Frustrated array of π junctions on the square lattice with diagonals: moment bootstrap

On the infinite square lattice with diagonals (both diagonals of every square are bonds), each site has a phase θ and an integer charge n = −i∂/∂θ. A site has 4 side bonds and 4 diagonal bonds. With θ_ij = θ_i − θ_j,
H = ½ Σ n_i² + ¼ Σ_side cos θ_ij + (1/8) Σ_diagonal cos θ_ij.
Bound the ground-state energy per site, e.

Bounds and proved ranges are rounded outwards (lower ends down, upper ends up). Gaps come from the rounded bounds.

A first lower bound is an uncertainty relation. Let C + iS = −¼ Σ_side exp i(θ − θ_j) − (1/8) Σ_diagonal exp i(θ − θ_j) around a site, so that C² + S² ≤ 9/4. For A = n − i(1/2)S, A†A ≥ 0 reads n² ≥ ½C − ¼S². A site's energy is at least ½n² − ½C ≥ (1/8)C² − ¼C − 9/32, so e ≥ −13/32.

Trial states give the upper bounds 0 from mean-field theory, which has n = 0; −0.0269 from a product of clusters of 4 sites.

The bootstrap works with the moments of a large periodic lattice's ground state, which stays a ground state when averaged over the space group, complex conjugation, the global phase and (θ, n) → (−θ, −n). Let 1 be a neighbour of site 0 across a side bond and 2 be a neighbour across a diagonal bond, with a prime for another such neighbour, and average over the choices. Products are Weyl-ordered. Then
e = ½⟨n²⟩ + ½⟨cos(θ₀ − θ₁)⟩ + ¼⟨cos(θ₀ − θ₂)⟩.
Minimizing this under constraints that the ground state obeys gives a lower bound. For any operators O, the matrix ⟨O†O′⟩ is positive (positivity), and ⟨[H, O]⟩ = 0 (stationarity). As no O can lower the energy, the matrix G(O, O′) = ½⟨O†[H, O′] + O′†[H, O]⟩ is positive too (stability). For example,
⟨[H, n₀ exp i(θ₀ − θ₁)]⟩ = 1/8 + (3/8)⟨cos(θ₁ − θ₁′)⟩ + ¼⟨cos(θ₁ − θ₂)⟩ − ⟨n₀n₁ cos(θ₀ − θ₁)⟩ + ⟨n₀² cos(θ₀ − θ₁)⟩ − (1/8)⟨cos(2θ₀ − 2θ₁)⟩ − (3/8)⟨cos(2θ₀ − θ₁ − θ₁′)⟩ − ¼⟨cos(2θ₀ − θ₁ − θ₂)⟩ = 0
⟨[H, n₀ exp i(θ₀ − θ₂)]⟩ = 1/16 + ½⟨cos(θ₁ − θ₂)⟩ + (3/16)⟨cos(θ₂ − θ₂′)⟩ − ⟨n₀n₂ cos(θ₀ − θ₂)⟩ + ⟨n₀² cos(θ₀ − θ₂)⟩ − (1/16)⟨cos(2θ₀ − 2θ₂)⟩ − ½⟨cos(2θ₀ − θ₁ − θ₂)⟩ − (3/16)⟨cos(2θ₀ − θ₂ − θ₂′)⟩ = 0
G(n, n) = −½⟨cos(θ₀ − θ₁)⟩ − ¼⟨cos(θ₀ − θ₂)⟩
G(exp(iθ), exp(iθ)) = 1/2
G(n exp(iθ), n exp(iθ)) = 1/8 + (3/2)⟨n²⟩ − ½⟨cos(θ₀ − θ₁)⟩ − ¼⟨cos(θ₀ − θ₂)⟩
G(exp(iθ), n exp(iθ)) = 1/4 + ⟨n²⟩

The first rung is positivity for the operators 1, n₀, and n_j and exp ±iθ_0j for the 8 neighbours j of site 0. Later rungs add stationarity and stability, which grow with the moments in use, and these groups of operators (not counting any that the first rung has):
phases (25 operators): exp iθ within two steps
doubles (16 operators): exp 2iθ_ij on bonds at site 0
kicks (50 operators): exp iθ_i times 1, n_i, n_j or exp iθ_ij on the same bonds
currents (32 operators): n_i exp ±iθ_ij there
Each dual certificate is checked in interval arithmetic. Its residual is controlled by a priori bounds from ⟨n²⟩ ≤ 1.6, which holds because e is at most the energy of n = 0.

Each row keeps the earlier constraints. Where there was a choice, the first column shows the gap that each candidate would leave, and the best was taken. Gaps to −0.0269 are relative to the best trial state's gain over the state n = 0, which is 0.0269.
gap if added | added | moments | largest matrix | e ≥ | gap | seconds (other candidates excluded)
– | first rung | 19 | 26 | −0.1142 | 325% | 0.01
phases 325%, doubles 324%, kicks 170%, currents 172%, stationarity 325%, stability 325% | kicks | 68 | 50 | −0.0727 | 170% | 0.03
phases 168%, doubles 170%, currents 170%, stationarity 168%, stability 170% | phases | 98 | 66 | −0.0721 | 168% | 0.05
doubles 168%, currents 168%, stationarity 165%, stability 164% | stability | 579 | 66 | −0.0709 | 164% | 0.7
doubles 164%, currents 151%, stationarity 152% | currents | 579 | 66 | −0.0676 | 151% | 1
doubles 149%, stationarity 141% | stationarity | 579 | 66 | −0.0647 | 141% | 1
– | doubles | 724 | 74 | −0.0641 | 138% | 2
The last rung has 87 stationarity equations. Its gap is 161% without stability, 152% without kicks, 151% without currents, 149% without stationarity, 147% without phases and 141% without doubles.

Some optimal moments of the first and last rungs follow. They are uncertified, and quantities at an optimum use their unrounded values. Extremizing a moment on the last rung, with the energy held below the best trial state's, proves a range for it. A dash marks a first-rung moment that isn't in e.
moment | first rung | last rung | proved range
⟨n²⟩ | 0.09 | 0.11 | 0.04 to 0.24
⟨cos(θ₀ − θ₁)⟩ | −0.22 | −0.19 | −0.41 to −0.02
⟨cos(θ₀ − θ₂)⟩ | −0.20 | −0.09 | −0.41 to 0.30
⟨n₀n₁⟩ | – | −0.02 | −0.13 to 0.08
⟨cos(2θ₀ − 2θ₁)⟩ | – | 0.04 | −0.12 to 0.14
At the last optimum, G(exp(iθ), n exp(iθ))² ≤ G(exp(iθ), exp(iθ)) G(n exp(iθ), n exp(iθ)) reads 0.361² ≤ 0.500 × 0.410. In all, −0.0641 ≤ e ≤ −0.0269. Fitted to the last rung's moments, the operator A ≈ n₀ + 0.22i Σ_side sin θ_0j + 0.11i Σ_diagonal sin θ_0j − 0.023i Σ_side sin 2θ_0j − 0.0088i Σ_diagonal sin 2θ_0j has ⟨A†A⟩ = 0.0013 before rounding, against 0.11 for its first term alone, so its square is a nearly tight constraint.

With kicks, phases, stability, currents and stationarity added, at other Josephson couplings:
factor | e ≥ | trial state's e | ⟨n²⟩
1/4 | −0.0046 | −0.0020 | 0.006 to 0.021
1/2 | −0.018 | −0.007 | 0.018 to 0.085
2 | −0.202 | −0.102 | 0.08 to 0.51
4 | −0.55 | −0.39 | 0.20 to 0.72